Which orbitals need the T2′ condition

Example 1: the molecule C₂H₂OS (SMILES O=C=CS), in STO-3G

The molecule C₂H₂OS (SMILES O=C=CS, with its heavy atoms numbered from the left). Its nuclei are fixed at these points, in Å:
O −0.017 −0.425 −2.161
C2 0.006 0.179 −1.173
C3 −0.011 0.792 −0.032
S 0.083 −0.256 1.416
H5 0.055 1.854 0.106
H6 −1.211 −0.186 1.756
We keep 22 electrons in 18 localized RHF/STO-3G orbitals, and freeze 16 core electrons. Filled in Hartree–Fock: 1 = sp(O), 2 = p(O), 3 = σ(O–C2), 4 = π(O–C2), 5 = σ(C2–C3), 6 = π(C2–C3), 7 = σ(C3–S), 8 = σ(C3–H5), 9 = sp(S), 10 = p(S), 11 = σ(S–H6). Empty: 12 = σ*(O–C2), 13 = π*(O–C2), 14 = π*(O–C2–C3), 15 = σ*(C2–C3), 16 = σ*(C3–S), 17 = σ*(C3–H5), 18 = σ*(S–H6).

H is the Hamiltonian in these orbitals, defined by its integrals rounded to doubles, and E₀ is its lowest singlet energy, in this finite basis and not the continuum. Energies are in millihartree, measured from the Hartree–Fock energy, rounded to −542.90085 hartree. Hartree–Fock means the solution that our iterations reach, which need not be the lowest. Bounds are proved, rounding errors included, and other numbers are only computed. The bounds are rounded outwards, and the windows between them come from the printed numbers, as do percentages. A solve can stop short of its optimum, usually by under 0.1 millihartree, so two solves of the same program can differ slightly.

A lower bound L comes from a semidefinite program that writes H − L as a sum of squares, plus terms that vanish at this electron number and spin. The P, Q and G conditions supply the squares O†O in which O is a sum of terms a_p a_q (P), of terms a†_p a†_q (Q), or of terms a†_p a_q and a constant (G). The T2′ condition supplies (C + u)†(C + u) + (C + v)(C + v)†, whose three-body parts cancel. Here C is a sum of cubic terms a†_p a_q a_r, and u and v are sums of single annihilators. We use the doublet part of T2′, in which C has spin ½ and is a sum of terms E_pq a_r, where E_pq = a†_p↑ a_q↑ + a†_p↓ a_q↓. The dual program minimizes the energy over one- and two-electron density matrices that give the vanishing terms a zero mean and no allowed square a negative one. No real state need have these relaxed density matrices. A square's mean is a quadratic form in its coefficients, so each condition says that this form's matrix has no negative eigenvalue. To write it, we normal-order the terms with respect to Hartree–Fock, and count distinct products of spin-orbital operators as orthonormal.

An upper bound comes from a trial state, for which we try two or more choices of orbitals and starting point, suggested by a rough solve with T2′, and keep the most promising. Apart from the bound, we compute the state's second-order perturbation correction, from a random sample of its terms if there are too many to sum.

A selected-CI trial state of about 1 million determinants in localized orbitals gives E₀ ≤ −245.6, and second-order perturbation theory would lower its energy by 0.17. P, Q and G give E₀ ≥ −313.1, so the window between the bounds is 67.5 wide.

The whole T2′ matrix has rows for 18³ = 5832 index triples pqr. It gives E₀ ≥ −248.6, a window of 3.0. To see which orbitals it needs, we now allow only the triples with at least two indices in a set A, and let u and v range over all orbitals. Each round tries adding each group of orbitals to A, and also loosening the rule so that a triple needs one index fewer in A, and keeps the change that gains most per new triple. We stop once we have 94% of the whole matrix's gain or 70% of its triples, or when only one group is left. A group's change in occupation is the sum of |occupation − Hartree–Fock occupation| over its orbitals.
group | orbitals | change in occupation in the trial state | in the relaxed density matrices of P, Q and G
filled(O) | 1, 2 | 0.043 | 0.073
σ(O–C2) | 3, 12 | 0.042 | 0.054
π(O–C2) | 4, 13 | 0.159 | 0.228
σ(C2–C3) | 5, 15 | 0.041 | 0.060
π(C2–C3) | 6 | 0.068 | 0.096
σ(C3–S) | 7, 16 | 0.069 | 0.106
σ(C3–H5) | 8, 17 | 0.046 | 0.068
filled(S) | 9, 10 | 0.014 | 0.031
σ(S–H6) | 11, 18 | 0.061 | 0.074
π(O–C2–C3) | 14 | 0.103 | 0.112

Before trying a change, we find the lowest and the fifth-lowest eigenvalue of the enlarged T2′ matrix at the present relaxed density matrices, in thousandths. A negative eigenvalue is a violation, and any above −0.05 is shown as 0. We also find the excess pair energy: how much lower the relaxed density matrices put the mean of H's double excitations ij → ab, from occupied to empty orbitals, than the trial state does. It counts the excitations whose four indices would contain an allowed triple for the first time. We leave it out where it is negligible for every change, and altogether if the relaxed one-electron density matrix, with either none or all of the triples, is far from the trial state's.

Round 1, with A empty.
change | new triples | lowest eigenvalue | fifth | excess pair energy
filled(O) | 200 | −0.1 | 0 | 4.8
σ(O–C2) | 200 | −1.9 | −0.2 | 7.7
π(O–C2) | 200 | −3.4 | −1.2 | 12.3
σ(C2–C3) | 200 | −5.4 | −2.0 | 13.5
π(C2–C3) | 52 | 0 | 0 | 2.7
σ(C3–S) | 200 | −4.2 | −2.0 | 11.3
σ(C3–H5) | 200 | −4.3 | −3.1 | 7.9
filled(S) | 200 | −0.3 | 0 | 2.6
σ(S–H6) | 200 | −4.3 | −2.5 | 3.5
π(O–C2–C3) | 52 | 0 | 0 | 4.6
Gains (here and below, from the unrounded bounds), largest first: σ(C3–H5) 1.3, σ(C2–C3) 0.71, σ(S–H6) 0.44, π(O–C2) 0.33, σ(C3–S) 0.29, σ(O–C2) 0.09, filled(S) 0.02, filled(O) 0.01, π(C2–C3) 0.01, π(O–C2–C3) 0.01.
We add σ(C3–H5), which allows 2³ + 3·2²·16 = 200 triples and gives E₀ ≥ −311.8, a window of 66.2.

Round 2, with A = {8, 17}.
change | new triples | lowest eigenvalue | fifth | excess pair energy
filled(O) | 536 | −3.0 | −1.8 | 5.4
σ(O–C2) | 536 | −3.4 | −2.3 | 8.4
π(O–C2) | 536 | −7.8 | −5.3 | 15.4
σ(C2–C3) | 536 | −7.6 | −6.4 | 16.5
π(C2–C3) | 232 | −4.4 | −3.1 | 6.0
σ(C3–S) | 536 | −8.2 | −7.0 | 15.2
filled(S) | 536 | −3.0 | −1.9 | 3.6
σ(S–H6) | 536 | −5.1 | −3.6 | 3.9
π(O–C2–C3) | 232 | −5.8 | −3.9 | 8.2
looser rule | 1536 | −13.1 | −9.8 | 10.4
Gains, largest first: looser rule 11.4, σ(C3–S) 5.3, σ(C2–C3) 5.2, π(O–C2) 3.8, π(O–C2–C3) 2.1, π(C2–C3) 1.8, σ(O–C2) 1.2, σ(S–H6) 1.2, filled(S) 0.74, filled(O) 0.68.
We add σ(C3–S), which allows 4³ + 3·4²·14 = 736 triples and gives E₀ ≥ −306.5, a window of 60.9.

Round 3, with A = {7, 8, 16, 17}.
change | new triples | lowest eigenvalue | fifth | excess pair energy
filled(O) | 776 | −4.3 | −3.0 | 6.0
σ(O–C2) | 776 | −4.2 | −3.5 | 8.7
π(O–C2) | 776 | −13.1 | −8.8 | 18.1
σ(C2–C3) | 776 | −7.8 | −5.7 | 13.2
π(C2–C3) | 364 | −6.3 | −4.4 | 7.2
filled(S) | 776 | −3.3 | −2.8 | 2.7
σ(S–H6) | 776 | −7.7 | −6.2 | 3.8
π(O–C2–C3) | 364 | −6.6 | −4.5 | 10.1
looser rule | 2352 | −15.8 | −11.2 | 10.4
Gains, largest first: looser rule 19.5, π(O–C2) 9.0, σ(C2–C3) 7.9, σ(S–H6) 4.5, π(O–C2–C3) 4.4, π(C2–C3) 4.3, σ(O–C2) 2.9, filled(S) 2.4, filled(O) 1.9.
We add π(O–C2–C3), which allows 5³ + 3·5²·13 = 1100 triples and gives E₀ ≥ −302.0, a window of 56.4.

Round 4, with A = {7, 8, 14, 16, 17}.
change | new triples | lowest eigenvalue | fifth | excess pair energy
filled(O) | 860 | −11.6 | −5.3 | 9.5
σ(O–C2) | 860 | −5.9 | −4.1 | 10.2
π(O–C2) | 860 | −14.8 | −9.5 | 14.8
σ(C2–C3) | 860 | −9.7 | −6.7 | 13.3
π(C2–C3) | 412 | −7.8 | −5.0 | 7.6
filled(S) | 860 | −5.1 | −3.2 | 2.7
σ(S–H6) | 860 | −9.6 | −6.7 | 3.7
looser rule | 2535 | −20.0 | −13.6 | 17.4
Gains, largest first: looser rule 24.3, σ(C2–C3) 11.9, π(O–C2) 11.1, π(C2–C3) 6.5, σ(S–H6) 5.5, σ(O–C2) 4.6, filled(O) 4.0, filled(S) 3.5.
We add π(C2–C3), which allows 6³ + 3·6²·12 = 1512 triples and gives E₀ ≥ −295.5, a window of 49.9.

Round 5, with A = {6–8, 14, 16, 17}.
change | new triples | lowest eigenvalue | fifth | excess pair energy
filled(O) | 920 | −14.6 | −7.8 | 9.4
σ(O–C2) | 920 | −8.1 | −5.0 | 8.7
π(O–C2) | 920 | −16.1 | −11.3 | 15.0
σ(C2–C3) | 920 | −8.1 | −6.1 | 8.5
filled(S) | 920 | −5.3 | −2.8 | 2.5
σ(S–H6) | 920 | −8.5 | −6.8 | 3.3
looser rule | 2592 | −22.5 | −14.2 | 11.6
Gains, largest first: looser rule 24.1, π(O–C2) 14.4, σ(C2–C3) 11.5, σ(O–C2) 7.8, filled(O) 7.4, σ(S–H6) 6.2, filled(S) 4.1.
We add π(O–C2), which allows 8³ + 3·8²·10 = 2432 triples and gives E₀ ≥ −281.2, a window of 35.6.

Round 6, with A = {4, 6–8, 13, 14, 16, 17}.
change | new triples | lowest eigenvalue | fifth | excess pair energy
filled(O) | 968 | −5.4 | −3.7 | 3.9
σ(O–C2) | 968 | −6.5 | −4.8 | 6.8
σ(C2–C3) | 968 | −6.7 | −5.0 | 5.6
filled(S) | 968 | −4.3 | −2.9 | 2.3
σ(S–H6) | 968 | −7.9 | −5.8 | 3.0
looser rule | 2400 | −11.6 | −8.0 | 4.7
Gains, largest first: looser rule 20.8, σ(C2–C3) 12.4, σ(O–C2) 11.1, filled(O) 6.4, σ(S–H6) 6.3, filled(S) 4.2.
We add σ(C2–C3), which allows 10³ + 3·10²·8 = 3400 triples and gives E₀ ≥ −268.8, a window of 23.2.

Round 7, with A = {4–8, 13–17}.
change | new triples | lowest eigenvalue | fifth | excess pair energy
filled(O) | 920 | −4.7 | −2.6 | 3.3
σ(O–C2) | 920 | −5.4 | −3.8 | 5.3
filled(S) | 920 | −3.6 | −2.5 | 1.8
σ(S–H6) | 920 | −7.2 | −4.9 | 2.5
looser rule | 1920 | −8.6 | −5.6 | 3.3
Gains, largest first: looser rule 14.2, σ(O–C2) 10.2, σ(S–H6) 6.2, filled(O) 6.0, filled(S) 4.0.
We add σ(O–C2), which allows 12³ + 3·12²·6 = 4320 triples and gives E₀ ≥ −258.6, a window of 13.0.

So 74% of the triples gain 54.5 of the possible 64.5, or 84%.

Example 2: the molecule CH₂OS (SMILES OC=S), in 6-31G

The definitions and methods carry over from above, with every symbol now referring to this example.

The molecule CH₂OS (SMILES OC=S). Its nuclei are fixed at these points, in Å:
O −0.208 1.546 0
C 0.499 0.436 0
S −0.109 −1.061 0
H4 −1.161 1.352 0
H5 1.567 0.635 0
We keep 18 electrons in 28 localized RHF/6-31G orbitals, and freeze 14 core electrons. Filled in Hartree–Fock: 1 = sp(O), 2 = pz(O), 3 = σ(O–C), 4 = σ(O–H4), 5 = σ(C–S), 6 = πz(C–S), 7 = σ(C–H5), 8 = s(S), 9 = p(S). Empty: 10 = σ*(O–C), 11 = σ*(O–H4), 12 = σ*(C–S), 13 = πz*(C–S), 14 = σ*(C–H5). Outer (empty, and beyond the valence shells): 15–18 = s, px, py, pz on O; 19–22 = s, px, py, pz on C; 23–26 = s, px, py, pz on S; 27 = s on H4; 28 = s on H5.

Energies are in millihartree, measured from the Hartree–Fock energy, rounded to −511.29828 hartree.

A selected-CI trial state of about 1 million determinants in localized orbitals gives E₀ ≤ −289.9, and second-order perturbation theory would lower its energy by 3.5. P, Q and G give E₀ ≥ −382.7, so the window between the bounds is 92.8 wide.

The whole T2′ matrix has rows for 28³ = 21952 index triples pqr. It gives E₀ ≥ −296.8, a window of 6.9. To see which orbitals it needs, we now allow only the triples with at least two indices in a set A, and let u and v range over all orbitals.
group | orbitals | change in occupation in the trial state | in the relaxed density matrices of P, Q and G
filled(O) | 1, 2 | 0.056 | 0.098
σ(O–C) | 3, 10 | 0.060 | 0.080
σ(O–H4) | 4, 11 | 0.054 | 0.077
σ(C–S) | 5, 12 | 0.064 | 0.087
πz(C–S) | 6, 13 | 0.174 | 0.243
σ(C–H5) | 7, 14 | 0.051 | 0.077
filled(S) | 8, 9 | 0.040 | 0.086
outer(O) | 15–18 | 0.033 | 0.045
outer(C) | 19–22 | 0.016 | 0.030
outer(S) | 23–26 | 0.028 | 0.054
outer(H) | 27, 28 | 0.004 | 0.009

Round 1, with A empty.
change | new triples | lowest eigenvalue | fifth | excess pair energy
filled(O) | 320 | −1.0 | 0 | 12.4
σ(O–C) | 320 | −1.1 | −0.4 | 14.8
σ(O–H4) | 320 | −1.9 | −1.0 | 9.4
σ(C–S) | 320 | −3.0 | −0.9 | 14.2
πz(C–S) | 320 | −3.2 | −0.6 | 15.5
σ(C–H5) | 320 | −2.8 | −1.9 | 10.6
filled(S) | 320 | −1.5 | 0 | 9.9
outer(O) | 1216 | −0.5 | 0 | 9.8
outer(C) | 1216 | 0 | 0 | 5.2
outer(S) | 1216 | −1.6 | −0.5 | 7.3
outer(H) | 320 | 0 | 0 | 1.2
Gains (here and below, from the unrounded bounds), largest first: σ(C–H5) 0.30, outer(S) 0.24, σ(C–S) 0.16, σ(O–H4) 0.13, πz(C–S) 0.06, σ(O–C) 0.03, filled(S) 0.03, outer(O) 0.02, filled(O) 0.00, outer(C) 0.00, outer(H) 0.00.
We add σ(C–H5), which allows 2³ + 3·2²·26 = 320 triples and gives E₀ ≥ −382.4, a window of 92.5.

Round 2, with A = {7, 14}.
change | new triples | lowest eigenvalue | fifth | excess pair energy
filled(O) | 896 | −4.1 | −2.7 | 14.6
σ(O–C) | 896 | −6.7 | −5.4 | 18.5
σ(O–H4) | 896 | −5.2 | −3.2 | 11.2
σ(C–S) | 896 | −7.8 | −6.3 | 17.5
πz(C–S) | 896 | −8.0 | −4.9 | 16.8
filled(S) | 896 | −4.7 | −2.7 | 12.1
outer(O) | 2272 | −1.8 | −1.2 | 11.0
outer(C) | 2272 | −2.5 | −2.0 | 6.3
outer(S) | 2272 | −3.0 | −1.5 | 8.4
outer(H) | 896 | −1.0 | −0.6 | 1.1
looser rule | 4056 | −16.8 | −9.5 | 12.8
Gains, largest first: looser rule 10.7, σ(C–S) 3.1, πz(C–S) 2.6, σ(O–C) 2.5, outer(C) 1.2, σ(O–H4) 1.0, filled(S) 1.0, outer(S) 0.94, filled(O) 0.74, outer(O) 0.49, outer(H) 0.22.
We add σ(C–S), which allows 4³ + 3·4²·24 = 1216 triples and gives E₀ ≥ −379.4, a window of 89.5.

Round 3, with A = {5, 7, 12, 14}.
change | new triples | lowest eigenvalue | fifth | excess pair energy
filled(O) | 1376 | −6.5 | −3.6 | 15.7
σ(O–C) | 1376 | −6.5 | −5.1 | 16.5
σ(O–H4) | 1376 | −6.8 | −4.1 | 11.8
πz(C–S) | 1376 | −10.8 | −6.5 | 16.9
filled(S) | 1376 | −6.2 | −4.2 | 13.6
outer(O) | 3136 | −3.2 | −2.1 | 11.3
outer(C) | 3136 | −3.8 | −2.7 | 7.4
outer(S) | 3136 | −8.3 | −3.7 | 10.3
outer(H) | 1376 | −1.3 | −0.7 | 1.3
looser rule | 6912 | −17.4 | −10.6 | 17.9
Gains, largest first: looser rule 25.5, πz(C–S) 7.7, outer(S) 6.1, filled(S) 6.0, σ(O–C) 5.9, outer(C) 4.5, filled(O) 3.2, σ(O–H4) 2.6, outer(O) 2.0, outer(H) 0.80.
We add πz(C–S), which allows 6³ + 3·6²·22 = 2592 triples and gives E₀ ≥ −371.7, a window of 81.8.

Round 4, with A = {5–7, 12–14}.
change | new triples | lowest eigenvalue | fifth | excess pair energy
filled(O) | 1760 | −10.0 | −5.9 | 17.0
σ(O–C) | 1760 | −10.1 | −7.1 | 16.0
σ(O–H4) | 1760 | −8.2 | −5.6 | 12.1
filled(S) | 1760 | −8.5 | −6.6 | 14.3
outer(O) | 3808 | −5.2 | −2.9 | 10.9
outer(C) | 3808 | −4.2 | −3.2 | 7.7
outer(S) | 3808 | −10.7 | −5.6 | 9.3
outer(H) | 1760 | −1.6 | −1.0 | 1.6
looser rule | 8712 | −21.4 | −14.6 | 20.7
Gains, largest first: looser rule 34.2, filled(S) 14.4, σ(O–C) 12.3, outer(S) 11.0, filled(O) 8.5, outer(C) 7.4, σ(O–H4) 5.4, outer(O) 4.6, outer(H) 1.5.
We add filled(S), which allows 8³ + 3·8²·20 = 4352 triples and gives E₀ ≥ −357.2, a window of 67.3.

Round 5, with A = {5–9, 12–14}.
change | new triples | lowest eigenvalue | fifth | excess pair energy
filled(O) | 2048 | −12.2 | −6.1 | 16.8
σ(O–C) | 2048 | −10.3 | −6.7 | 15.2
σ(O–H4) | 2048 | −9.0 | −6.3 | 11.3
outer(O) | 4288 | −5.3 | −3.1 | 10.6
outer(C) | 4288 | −3.5 | −2.7 | 5.2
outer(S) | 4288 | −5.2 | −3.3 | 1.8
outer(H) | 2048 | −1.6 | −1.0 | 1.5
looser rule | 9600 | −18.1 | −11.6 | 13.6
Gains, largest first: looser rule 30.2, σ(O–C) 14.2, filled(O) 11.4, outer(S) 8.1, outer(C) 7.7, σ(O–H4) 7.5, outer(O) 5.7, outer(H) 2.0.
We add σ(O–C), which allows 10³ + 3·10²·18 = 6400 triples and gives E₀ ≥ −343.0, a window of 53.1.

Round 6, with A = {3, 5–10, 12–14}.
change | new triples | lowest eigenvalue | fifth | excess pair energy
filled(O) | 2240 | −9.3 | −5.6 | 15.7
σ(O–H4) | 2240 | −8.5 | −6.4 | 12.5
outer(O) | 4576 | −6.1 | −3.3 | 11.1
outer(C) | 4576 | −3.5 | −2.3 | 3.9
outer(S) | 4576 | −4.6 | −2.5 | 1.4
outer(H) | 2240 | −1.5 | −1.0 | 1.6
looser rule | 9720 | −12.5 | −8.7 | 11.7
Gains, largest first: looser rule 30.1, filled(O) 16.3, σ(O–H4) 12.1, outer(O) 11.2, outer(C) 8.3, outer(S) 7.8, outer(H) 2.4.
We add filled(O), which allows 12³ + 3·12²·16 = 8640 triples and gives E₀ ≥ −326.7, a window of 36.8.

Round 7, with A = {1–3, 5–10, 12–14}.
change | new triples | lowest eigenvalue | fifth | excess pair energy
σ(O–H4) | 2336 | −7.5 | −4.1 | 9.4
outer(O) | 4672 | −4.5 | −2.2 | 4.9
outer(C) | 4672 | −2.2 | −1.5 | 1.0
outer(S) | 4672 | −4.0 | −1.8 | 0.4
outer(H) | 2336 | −1.2 | −0.8 | 0.9
looser rule | 9216 | −6.2 | −4.4 | 5.6
Gains, largest first: looser rule 24.3, σ(O–H4) 17.5, outer(O) 10.0, outer(S) 6.4, outer(C) 5.9, outer(H) 2.5.
We add σ(O–H4), which allows 14³ + 3·14²·14 = 10976 triples and gives E₀ ≥ −309.3, a window of 19.4.

Round 8, with A = {1–14}.
change | new triples | lowest eigenvalue | fifth
outer(O) | 4576 | −2.4 | −1.1
outer(C) | 4576 | −1.4 | −0.9
outer(S) | 4576 | −3.6 | −1.6
outer(H) | 2336 | −1.0 | −0.4
looser rule | 8232 | −4.1 | −2.2
Gains, largest first: looser rule 12.2, outer(S) 5.3, outer(O) 5.1, outer(C) 4.3, outer(H) 1.8.
We loosen the rule to at least one index in A, which allows 28³ − 14³ = 19208 triples and gives E₀ ≥ −297.1, a window of 7.2.

So 88% of the triples gain 85.6 of the possible 85.9, or 100%.

Example 3: the anion C₂HS⁻ (SMILES [CH-]=C=S) with its C2–S bond stretched to 1.90 Å, in cc-pVDZ

The definitions and methods carry over from above, with every symbol now referring to this example.

The anion C₂HS⁻ (SMILES [CH-]=C=S, with its heavy atoms numbered from the left), with its C2–S bond stretched from 1.65 to 1.90 Å. Its nuclei are fixed at these points, in Å:
C1 0 0 1.931
C2 0 0 0.72
S 0 0 −1.18
H 0 0 2.983
We keep 16 electrons in 44 localized RHF/cc-pVDZ orbitals, and freeze 14 core electrons. Filled in Hartree–Fock: 1 = σ(C1–C2), 2 = πx(C1–C2), 3 = πy(C1–C2), 4 = σ(C1–H), 5 = σ(C2–S), 6 = s(S), 7 = px(S), 8 = py(S). Empty: 9 = σ*(C1–C2), 10 = πx*(C1–C2), 11 = πy*(C1–C2), 12 = σ*(C1–H), 13 = σ*(C2–S). Outer (empty, and beyond the valence shells): 14–22 = s, px, py, pz, dxy, dyz, dz², dxz, dx²−y² on C1; 23–31 = s, px, py, pz, dxy, dyz, dz², dxz, dx²−y² on C2; 32–40 = s, px, py, pz, dxy, dyz, dz², dxz, dx²−y² on S; 41–44 = s, px, py, pz on H.

Energies are in millihartree, measured from the Hartree–Fock energy, rounded to −473.79379 hartree.

A selected-CI trial state of about 2 million determinants in localized orbitals gives E₀ ≤ −412.3, and second-order perturbation theory would lower its energy by 8.8. P, Q and G give E₀ ≥ −552.4, so the window between the bounds is 140.1 wide.

The whole T2′ matrix has rows for 44³ = 85184 index triples pqr. It gives E₀ ≥ −427.9, a window of 15.6. To see which orbitals it needs, we now allow only the triples with all three indices in a set A, and let u and v range over all orbitals. Where two tries are the same up to symmetry, we may solve just one.
group | orbitals | change in occupation in the trial state | in the relaxed density matrices of P, Q and G
σ(C1–C2) | 1, 9 | 0.047 | 0.066
π(C1–C2) | 2, 3, 10, 11 | 0.299 | 0.462
σ(C1–H) | 4, 12 | 0.056 | 0.081
σ(C2–S) | 5, 13 | 0.114 | 0.182
s(S) | 6 | 0.032 | 0.049
px(S) | 7 | 0.047 | 0.116
py(S) | 8 | 0.047 | 0.116
outer(C1) | 14–22 | 0.037 | 0.060
outer(C2) | 23–31 | 0.035 | 0.060
outer(S) | 32–40 | 0.093 | 0.145
outer(H) | 41–44 | 0.007 | 0.013

We start with π(C1–C2) and σ(C2–S), where the trial state changes the occupations most. That allows 6³ = 216 triples and gives E₀ ≥ −552.4, a window of 140.1.

Round 1, with A = {2, 3, 5, 10, 11, 13}.
change | new triples | lowest eigenvalue | fifth | excess pair energy
σ(C1–C2) | 296 | −8.4 | −4.3 | 13.5
σ(C1–H) | 296 | −3.5 | −2.5 | 11.9
s(S) | 127 | −4.3 | −1.6 | 2.9
px(S) | 127 | −6.6 | −2.1 | 3.8
py(S) | 127 | −6.6 | −2.2 | 3.8
outer(C1) | 3159 | −3.6 | −2.7 | 12.1
outer(C2) | 3159 | −8.1 | −3.7 | 16.9
outer(S) | 3159 | −6.5 | −4.2 | 11.2
outer(H) | 784 | −1.0 | −0.3 | 0.5
looser rule | 4104 | −21.3 | −11.3 | 36.1
Gains (here and below, from the unrounded bounds), largest first: looser rule 8.5, outer(C2) 1.7, outer(S) 1.5, σ(C1–C2) 1.2, outer(C1) 0.48, px(S) 0.36, py(S) 0.36, s(S) 0.28, σ(C1–H) 0.23, outer(H) 0.04.
We add σ(C1–C2), which allows 8³ = 512 triples and gives E₀ ≥ −551.2, a window of 138.9.

Round 2, with A = {1–3, 5, 9–11, 13}.
change | new triples | lowest eigenvalue | fifth | excess pair energy
σ(C1–H) | 488 | −9.5 | −5.9 | 11.4
s(S) | 217 | −4.8 | −2.6 | 3.2
px(S) | 217 | −10.2 | −3.7 | 4.5
py(S) | 217 | −10.2 | −3.7 | 4.5
outer(C1) | 4401 | −5.4 | −3.0 | 19.0
outer(C2) | 4401 | −10.4 | −3.8 | 23.8
outer(S) | 4401 | −7.3 | −6.6 | 11.7
outer(H) | 1216 | −0.6 | −0.4 | 0.7
looser rule | 6912 | −22.5 | −13.6 | 44.1
Gains, largest first: looser rule 25.5, outer(C2) 7.6, outer(C1) 3.7, outer(S) 2.8, σ(C1–H) 2.1, px(S) 0.87, py(S) 0.87, s(S) 0.61, outer(H) 0.14.
We add σ(C1–H), which allows 10³ = 1000 triples and gives E₀ ≥ −549.0, a window of 136.7.

Round 3, with A = {1–5, 9–13}.
change | new triples | lowest eigenvalue | fifth | excess pair energy
s(S) | 331 | −5.6 | −4.7 | 3.2
px(S) | 331 | −13.7 | −4.6 | 4.6
py(S) | 331 | −13.7 | −4.6 | 4.6
outer(C1) | 5859 | −10.6 | −4.7 | 20.6
outer(C2) | 5859 | −11.4 | −4.5 | 23.4
outer(S) | 5859 | −9.1 | −7.8 | 11.7
outer(H) | 1744 | −3.2 | −1.1 | 2.9
looser rule | 10200 | −23.1 | −16.0 | 45.9
Gains, largest first: looser rule 43.2, outer(C1) 12.5, outer(C2) 11.3, outer(S) 3.6, px(S) 1.3, py(S) 1.3, outer(H) 1.1, s(S) 0.86.
We loosen the rule to at least two indices in A, which allows 10³ + 3·10²·34 = 11200 triples and gives E₀ ≥ −505.8, a window of 93.5.

Round 4, with A = {1–5, 9–13}.
change | new triples | lowest eigenvalue | fifth | excess pair energy
s(S) | 2110 | −6.8 | −4.9 | 19.0
px(S) | 2110 | −10.5 | −5.2 | 14.7
py(S) | 2110 | −10.5 | −5.2 | 14.7
outer(C1) | 22734 | −4.7 | −2.4 | 3.2
outer(C2) | 22734 | −5.9 | −3.4 | 7.9
outer(S) | 22734 | −25.5 | −9.6 | 38.0
outer(H) | 9184 | −2.5 | −0.5 | 0.3
looser rule | 34680 | −20.4 | −15.9 | 24.5
Gains, largest first: looser rule 43.9, outer(S) 32.6, outer(C2) 17.0, outer(C1) 14.8, px(S) 8.3, py(S) 8.3, s(S) 6.0, outer(H) 3.5.
We add px(S), which allows 11³ + 3·11²·33 = 13310 triples and gives E₀ ≥ −497.5, a window of 85.2.

Round 5, with A = {1–5, 7, 9–13}.
change | new triples | lowest eigenvalue | fifth | excess pair energy
s(S) | 2242 | −6.1 | −4.4 | 18.0
py(S) | 2242 | −11.0 | −6.3 | 16.7
outer(C1) | 23490 | −4.5 | −1.9 | 2.0
outer(C2) | 23490 | −5.3 | −3.9 | 6.3
outer(S) | 23490 | −23.9 | −9.2 | 28.4
outer(H) | 9640 | −2.4 | −0.5 | 0.2
looser rule | 35937 | −17.8 | −12.4 | 19.5
Gains, largest first: looser rule 46.1, outer(S) 35.7, outer(C2) 16.4, py(S) 15.4, outer(C1) 13.7, s(S) 8.6, outer(H) 3.4.
We add py(S), which allows 12³ + 3·12²·32 = 15552 triples and gives E₀ ≥ −482.1, a window of 69.8.

Round 6, with A = {1–5, 7–13}.
change | new triples | lowest eigenvalue | fifth | excess pair energy
s(S) | 2362 | −6.9 | −5.2 | 19.0
outer(C1) | 24138 | −4.0 | −1.8 | 0.4
outer(C2) | 24138 | −4.6 | −3.8 | 3.3
outer(S) | 24138 | −21.7 | −7.2 | 18.2
outer(H) | 10048 | −2.3 | −0.4 | 0.0
looser rule | 36864 | −16.4 | −7.2 | 12.3
Gains, largest first: looser rule 42.1, outer(S) 33.7, s(S) 23.2, outer(C2) 15.1, outer(C1) 12.0, outer(H) 3.3.
We add s(S), which allows 13³ + 3·13²·31 = 17914 triples and gives E₀ ≥ −458.9, a window of 46.6.

Round 7, with A = {1–13}.
change | new triples | lowest eigenvalue | fifth
outer(C1) | 24678 | −3.7 | −1.4
outer(C2) | 24678 | −3.9 | −1.5
outer(S) | 24678 | −9.2 | −3.1
outer(H) | 10408 | −2.2 | −0.4
looser rule | 37479 | −8.1 | −4.8
Gains, largest first: looser rule 29.5, outer(S) 16.6, outer(C2) 12.9, outer(C1) 11.1, outer(H) 3.2.
We loosen the rule to at least one index in A, which allows 44³ − 31³ = 55393 triples and gives E₀ ≥ −429.4, a window of 17.1.

So 65% of the triples gain 123.0 of the possible 124.5, or 99%.